Closed walks for free fermions on a tree of eight sites

Each site has one fermion mode, and the number of particles is free. Enclose the lowest eigenvalue E₀ of
  (a) H = (−c₁†c₂ − c₂†c₃ − c₃†c₄ − c₃†c₅ − c₄†c₆ − c₅†c₇ − c₆†c₈ + h.c.)
  (b) H = (−c₁†c₂ − c₂†c₃ − c₃†c₄ − c₃†c₅ − c₄†c₆ − c₅†c₇ − c₆†c₈ + h.c.) + c₁†c₁ − c₂†c₂ + c₃†c₃ + c₄†c₄ − c₅†c₅ + c₆†c₆ + c₇†c₇ − c₈†c₈
  (c) H = (−3c₁†c₂ − c₂†c₃ − 3c₃†c₄ − c₃†c₅ − c₄†c₆ − 3c₅†c₇ − c₆†c₈ + h.c.)

Bounds, including intermediate ones, are rounded outwards (lower ones down, upper ones up). Percentages come from the rounded numbers as printed.

(a) Let T be the one-particle matrix. Filling its negative levels gives E₀ = (tr T − S)/2, with S = tr |T|. S is bounded through the traces of powers of T, which are sums over closed walks. Here tr T = 0. Applied to each site's unit vector, T, T² and T³ give
  site 1 (and 7, in another order): (0, −1, 0, 0, 0, 0, 0, 0), (1, 0, 1, 0, 0, 0, 0, 0), (0, −2, 0, −1, −1, 0, 0, 0)
  site 2 (and 5): (−1, 0, −1, 0, 0, 0, 0, 0), (0, 2, 0, 1, 1, 0, 0, 0), (−2, 0, −4, 0, 0, −1, −1, 0)
  site 3: (0, −1, 0, −1, −1, 0, 0, 0), (1, 0, 3, 0, 0, 1, 1, 0), (0, −4, 0, −4, −4, 0, 0, −1)
  site 4: (0, 0, −1, 0, 0, −1, 0, 0), (0, 1, 0, 2, 1, 0, 0, 1), (−1, 0, −4, 0, 0, −3, −1, 0)
  site 6: (0, 0, 0, −1, 0, 0, 0, −1), (0, 0, 1, 0, 0, 2, 0, 0), (0, −1, 0, −3, −1, 0, 0, −2)
  site 8: (0, 0, 0, 0, 0, −1, 0, 0), (0, 0, 0, 1, 0, 0, 0, 1), (0, 0, −1, 0, 0, −2, 0, 0)
Their squared norms add up to tr T² = 2 + 2·2 + 3 + 2 + 2 + 1 = 14, tr T⁴ = 2·2 + 2·6 + 12 + 7 + 5 + 2 = 42 and tr T⁶ = 2·6 + 2·22 + 49 + 27 + 15 + 5 = 152. By Hölder's inequality, √((tr T²)³/tr T⁴) ≤ S ≤ √(n tr T²) for n sites. That is √(14³/42) ≤ S ≤ √(8·14), or 8.0829 ≤ S ≤ 10.5831.

By the rows' sums of absolute values, every level has a size x between 0 and 3. Sum over the levels a polynomial that is nonnegative there, and whose only odd power is x:
  (x − 1)²(3 − x)(x + 5) = −x⁴ + 18x² − 32x + 15, so S ≤ (−42 + 18·14 + 15·8)/32 = 165/16 = 10.3125
  (x² − 3x + 2)²(x² + 6x + 11) = x⁶ − 12x⁴ + 75x² − 108x + 44, so S ≤ (152 − 12·42 + 75·14 + 44·8)/108 = 175/18 ≤ 9.7223
  x(2x − 3)²(3 − x)(8x² + 48x + 81) = −32x⁶ + 468x⁴ − 2349x² + 2187x, so S ≥ (32·152 − 468·42 + 2349·14)/2187 ≥ 8.2734
Finally, E₀ = −S/2.

Hence −4.8612 ≤ E₀ ≤ −4.1367, a gap of 18% of the upper bound's depth below the spectrum's mean (at 0). Numerically (uncertified) E₀ ≈ −4.7229, so the upper bound has 81% of the slack.

(b) Here tr T = 2. Applied to each site's unit vector, T, T² and T³ give
  site 1 (and 7): (1, −1, 0, 0, 0, 0, 0, 0), (2, 0, 1, 0, 0, 0, 0, 0), (2, −3, 1, −1, −1, 0, 0, 0)
  site 2 (and 5): (−1, −1, −1, 0, 0, 0, 0, 0), (0, 3, 0, 1, 1, 0, 0, 0), (−3, −3, −5, 1, −1, −1, −1, 0)
  site 3: (0, −1, 1, −1, −1, 0, 0, 0), (1, 0, 4, −2, 0, 1, 1, 0), (1, −5, 6, −7, −5, 3, 1, −1)
  site 4: (0, 0, −1, 1, 0, −1, 0, 0), (0, 1, −2, 3, 1, −2, 0, 1), (−1, 1, −7, 7, 1, −6, −1, 1)
  site 6: (0, 0, 0, −1, 0, 1, 0, −1), (0, 0, 1, −2, 0, 3, 0, 0), (0, −1, 3, −6, −1, 5, 0, −3)
  site 8: (0, 0, 0, 0, 0, −1, 0, −1), (0, 0, 0, 1, 0, 0, 0, 2), (0, 0, −1, 1, 0, −3, 0, −2)
So tr T² = 2·2 + 2·3 + 4 + 3 + 3 + 2 = 22, tr T⁴ = 2·5 + 2·11 + 23 + 20 + 14 + 5 = 94 and tr T⁶ = 2·16 + 2·47 + 147 + 139 + 81 + 15 = 508. By Hölder's inequality, √(22³/94) ≤ S ≤ √(8·22), or 10.6431 ≤ S ≤ 13.2665.

Now x ≤ 4:
  (2x − 3)²(4 − x)(x + 7) = −4x⁴ + 139x² − 363x + 252, so S ≤ (−4·94 + 139·22 + 252·8)/363 = 1566/121 ≤ 12.9422
  (2x² − 8x + 7)²(2x² + 16x + 39) = 8x⁶ − 172x⁴ + 1894x² − 3584x + 1911, so S ≤ (8·508 − 172·94 + 1894·22 + 1911·8)/3584 ≤ 12.5146
  x(x − 2)²(4 − x)(x² + 8x + 18) = −x⁶ + 26x⁴ − 232x² + 288x, so S ≥ (508 − 26·94 + 232·22)/288 = 11
Finally, E₀ = (2 − S)/2.

Hence −5.2573 ≤ E₀ ≤ −4.5, a gap of 14% of the upper bound's depth below the spectrum's mean (at 1). Numerically E₀ ≈ −4.9645, so the upper bound has 61% of the slack.

(c) Here tr T = 0. Applied to each site's unit vector, T, T² and T³ give
  site 1 (and 7): (0, −3, 0, 0, 0, 0, 0, 0), (9, 0, 3, 0, 0, 0, 0, 0), (0, −30, 0, −9, −3, 0, 0, 0)
  site 2 (and 5): (−3, 0, −1, 0, 0, 0, 0, 0), (0, 10, 0, 3, 1, 0, 0, 0), (−30, 0, −20, 0, 0, −3, −3, 0)
  site 3: (0, −1, 0, −3, −1, 0, 0, 0), (3, 0, 11, 0, 0, 3, 3, 0), (0, −20, 0, −36, −20, 0, 0, −3)
  site 4: (0, 0, −3, 0, 0, −1, 0, 0), (0, 3, 0, 10, 3, 0, 0, 1), (−9, 0, −36, 0, 0, −11, −9, 0)
  site 6: (0, 0, 0, −1, 0, 0, 0, −1), (0, 0, 3, 0, 0, 2, 0, 0), (0, −3, 0, −11, −3, 0, 0, −2)
  site 8: (0, 0, 0, 0, 0, −1, 0, 0), (0, 0, 0, 1, 0, 0, 0, 1), (0, 0, −3, 0, 0, −2, 0, 0)
So tr T² = 2·9 + 2·10 + 11 + 10 + 2 + 1 = 62, tr T⁴ = 2·90 + 2·110 + 148 + 119 + 13 + 2 = 682 and tr T⁶ = 2·990 + 2·1318 + 2105 + 1579 + 143 + 13 = 8456. By Hölder's inequality, √(62³/682) ≤ S ≤ √(8·62), or 18.6937 ≤ S ≤ 22.2711.

Now x ≤ 5:
  (2x − 5)²(5 − x)(x + 10) = −4x⁴ + 275x² − 1125x + 1250, so S ≤ (−4·682 + 275·62 + 1250·8)/1125 ≤ 21.6196
  (x² − 5x + 5)²(x² + 10x + 30) = x⁶ − 35x⁴ + 575x² − 1250x + 750, so S ≤ (8456 − 35·682 + 575·62 + 750·8)/1250 = 20.9888
  x(x − 3)²(5 − x)(11x² + 121x + 384) = −11x⁶ + 518x⁴ − 9531x² + 17280x, so S ≥ (11·8456 − 518·682 + 9531·62)/17280 ≥ 19.1355
Finally, E₀ = −S/2.

Hence −10.4944 ≤ E₀ ≤ −9.5677, a gap of 9.7% of the upper bound's depth below the spectrum's mean (at 0). Numerically E₀ ≈ −10.2935, so the upper bound has 78% of the slack.